Quantum bond vibrations in a C₁₅H₉⁻ skeleton with two four-membered rings, one six-membered ring and one seven-membered ring

In a Su–Schrieffer–Heeger model without Coulomb terms, 16 π electrons in all, each of spin ½, move on 15 carbon atoms, bonded along 1–2–3–4–5–6–7–8–9–10–11–12–13–1, 3–13, 4–10, 7–15–14–8. The one-electron matrix h has −t on each of the 18 bonds, and each t is the coordinate of its own untruncated oscillator, with the potential (t − 1)²/κ and the quantum ω. In units of an unstrained bond's hopping, κ = 0.6 and ω = 0.05. Enclose the ground energy E, counted from the free oscillators' zero-point energy.

Bounds are rounded outwards (lower ones down, upper ones up), and both terms of a bond's energy are rounded so as to lower it. The tables' gaps come from the printed numbers.

At t = 1, det(x + h) = x(x¹⁴ − 18x¹² + 122x¹⁰ − 390x⁸ − 2x⁷ + 607x⁶ + 12x⁵ − 427x⁴ − 14x³ + 109x² − 5). The occupied Hückel levels are −2.503, −2.260, −1.696, −1.487, −1.078, −0.579, −0.247, 0, which before rounding give −19.699. A Lewis structure that doubles 1–13, 3–4, 5–6, 7–15, 8–14, 9–10, 11–12, at t = 1.6, gives E ≤ −7·2.6 = −18.2.

At any geometry the electrons' energy is at least −tr|X| + μ, with X = h − μ, and tr|X| ≤ tr(A + XA⁻¹X)/2 for every matrix A > 0. That is quadratic in the t's, so H lies above a set of softened harmonic oscillators. For μ = 0 and a diagonal A, each atom adds −A/2. A bond gains −ct², with c the mean of 1/A on its two atoms, and its ground energy is −c/(1 − κc) + (ω/2)(√(1 − κc) − 1).
A = 2.2, as in McClelland's bound, gives E ≥ −15·1.1 − 18(0.625 + 0.0037) = −27.8166. Better, take A = 2 on the nine atoms with two bonds and 2.4 on the six atoms with three bonds:
four bonds of type 2–2: c = 1/2, 1 − κc = 7/10, energy −0.7143 − 0.0041
ten bonds of type 2–3: c = 11/24, 1 − κc = 29/40, energy −0.6322 − 0.0038
four bonds of type 3–3: c = 5/12, 1 − κc = 3/4, energy −0.5556 − 0.0034
So E ≥ −(9·2 + 6·2.4)/2 − 4·0.7184 − 10·0.636 − 4·0.559 = −27.6696.

From above, relaxing the bonds to t = 1 + κp, with p the bond order, moves the levels to −3.30, −2.94, −2.22, −2.04, −1.50, −0.89, −0.55, −0.004, at an elastic cost of 3.633. From the unrounded levels, that determinant gives E ≤ −23.250, and mixing in states with one phonon and one electron–hole pair gives E ≤ −23.284 (20 ms). The unrounded levels' HOMO–LUMO gap goes from 0.235 to 0.541. The tables give upper minus lower bound relative to the upper bound's gain over Hückel, here 3.585. The choice A = |X|, with μ at the Fermi level, makes the inequality exact at one geometry. At the relaxed one its diagonal is 1.61, 1.65, 1.88, 2.10, 1.66, 1.82, 1.87, 1.97, 1.73, 2.08, 1.75, 1.82, 1.96, 1.57, 1.65. The first two rows are worked above, and the last bound is a separate certificate with a full matrix A.
A | E ≥ | gap
a number | −27.8166 | 126%
by number of bonds | −27.6696 | 122%
|X| with every t ≈ 1.33 | no bound: the oscillators are unstable | undefined
|X| at the relaxed geometry | no bound: the oscillators are unstable | undefined
optimized (0.1 s) | −23.437 | 4.3%

The optimized A leaves frequencies of 0.12 to 0.87 times ω. Against the determinant it loses 0.187, 12% of that in the potential's minimum and 88% in zero-point energy, while the phonon admixture gains 0.034. Uncertified:
bonds | Hückel p | relaxed t | mean t in the lower bound
1–2 | 0.78 | 1.55 | 1.50
1–13 | 0.30 | 1.10 | 1.15
2–3 | 0.34 | 1.13 | 1.17
3–4 | 0.60 | 1.38 | 1.37
3–13 | 0.47 | 1.33 | 1.29
4–5 | 0.55 | 1.31 | 1.31
4–10 | 0.43 | 1.27 | 1.27
5–6 | 0.64 | 1.40 | 1.40
6–7 | 0.65 | 1.39 | 1.38
7–8 | 0.33 | 1.13 | 1.15
7–15 | 0.46 | 1.31 | 1.29
8–9 | 0.75 | 1.48 | 1.46
8–14 | 0.41 | 1.26 | 1.25
9–10 | 0.49 | 1.26 | 1.27
10–11 | 0.66 | 1.41 | 1.39
11–12 | 0.58 | 1.35 | 1.36
12–13 | 0.71 | 1.43 | 1.42
14–15 | 0.69 | 1.41 | 1.41

one change | range of relaxed t | E ≥, relaxed A | E ≥, optimized A | E ≤ | gap
ω = 0.03 | as above | unstable | −23.371 | −23.271 | 2.8%
ω = 0.3 | as above | unstable | −24.150 | −23.421 | 20%
ω = 0.5 | as above | unstable | −24.640 | −23.506 | 30%
ω = 1 | as above | unstable | −25.724 | −23.670 | 52%
κ = 0.1 | 1.03 to 1.08 | −20.320 | −20.319 | −20.287 | 5.4%
κ = 0.2 | 1.05 to 1.17 | −20.941 | −20.938 | −20.878 | 5.1%
κ = 0.3 | 1.07 to 1.26 | −21.565 | −21.558 | −21.474 | 4.7%
κ = 1.2 | 1.14 to 2.15 | unstable | −27.346 | −26.986 | 4.9%
κ = 1.5 | 1.15 to 2.44 | unstable | −29.356 | −28.864 | 5.4%